Two proposed lower bounds for three attracting masses, 1, 7 and 7

In the 3D continuum (ħ = 1), three particles with masses 1, 7 and 7 have
H = p₁²/2 + p₂²/14 + p₃²/14 − 5/r₁₂ − 1/r₁₃ − 5/r₂₃.
E is the bottom of the spectrum at zero total momentum, with no exchange symmetry imposed.
Test these claims.
(a) E is concave in the inverse masses and couplings, so they may be replaced by their means, 3/7 and 11/3. Hall and Post's bound then gives E ≥ −(9/8)·(11/3)²/(3/7).
(b) The local energy of exp(−35r₁₂/16 − 7r₁₃/16 − 35r₂₃/4) is at least its value for a large triangle, where the 1/r terms vanish and no cosine exceeds 1: E ≥ (−175/16 − 7/16 − 175/4 − 245/64 − 175/16 − 35/16)/4.

Final and intermediate bounds are rounded outwards (lower ones down, upper ones up) unless marked otherwise, with their coefficients rounded in the safe direction. The gap comes from the printed bounds.

1. A trial state. Any state's mean energy bounds E from above. Put r₁₂ = x + y, r₁₃ = x + z, r₂₃ = y + z, with volume r₁₂r₁₃r₂₃ dx dy dz. For the weight exp(−αx − βy − γz), let Π = αβγ. In units of 1/Π³, the overlap (the integral of 1) is 2(α + β + γ)(αβ + αγ + βγ) − 4Π, and the integral of 1/r₁₂ is 2α²β² + (α + β + γ)Π. By parts, ψ = e^(−F) has ⟨p²⟩ = ⟨∇²F⟩/2. Take ψ = exp(−r₁₂ − r₁₃/2 − 9r₂₃/2).
ψ² has (α, β, γ) = (3, 11, 10), Π = 330 and overlap 2·24·173 − 4·330 = 6984. 1/r₁₂ gives 2·33² + 7920 = 10098, 1/r₁₃ gives 2·30² + 7920 = 9720 and 1/r₂₃ gives 2·110² + 7920 = 32120.
Then p₁² gives 10098 + (1/2)·9720 = 14958, p₂² gives 10098 + (9/2)·32120 = 154638 and p₃² gives (1/2)·9720 + (9/2)·32120 = 149400. The kinetic energy is (1/2)·14958 + (1/14)·154638 + (1/14)·149400 = 29196 and the net attraction is 5·10098 + 9720 + 5·32120 = 220810.
Multiplying the exponents by λ gives ⟨H⟩ ≤ 4.1805λ² − 31.616λ. At λ ≈ 3.781, E ≤ −31.616²/(4·4.1805) ≤ −59.77.

2. A bound that holds. Each of these momenta is conjugate to its pair's separation, and is squared using p₁ + p₂ + p₃ = 0:
k₁₂ = 0.96p₁ − p₂/25, k₁₂² = 0.96p₁² + p₂²/25 − 0.0384p₃²
k₁₃ = 0.9p₁ − p₃/10, k₁₃² = 0.9p₁² − 0.09p₂² + p₃²/10
k₂₃ = 0.43p₂ − 0.57p₃, k₂₃² = −0.2451p₁² + 0.43p₂² + 0.57p₃²
The kinetic energy is at least 0.472k₁₂² + 0.0904k₁₃² + 0.141k₂₃², term by term:
p₁²: 0.96·0.472 + 0.9·0.0904 − 0.2451·0.141 ≤ 1/2
p₂²: 0.04·0.472 − 0.09·0.0904 + 0.43·0.141 ≤ 1/14
p₃²: −0.0384·0.472 + 0.1·0.0904 + 0.57·0.141 ≤ 1/14
As ak² − g/r ≥ −g²/(4a), E ≥ −(25/0.472 + 1/0.0904 + 25/0.141)/4 ≥ −60.34.

3. The claims.
(a) comes to −35.30 (rounded down), and is false: the trial state lies at least 24.47 below it. Concavity runs the other way: the symmetric system is the mean of the six relabellings of this one, so its energy is at least E.
(b) comes to −18.02 (rounded down), and is false: the trial state lies at least 41.75 below it. Those exponents are half the cusp values, so −5/(2r₁₂) − 1/(2r₁₃) − 5/(2r₂₃) is left over and the local energy has no lower bound.

Result: −60.34 ≤ E ≤ −59.77. The gap is 0.95% of the trial state's total binding, 59.77.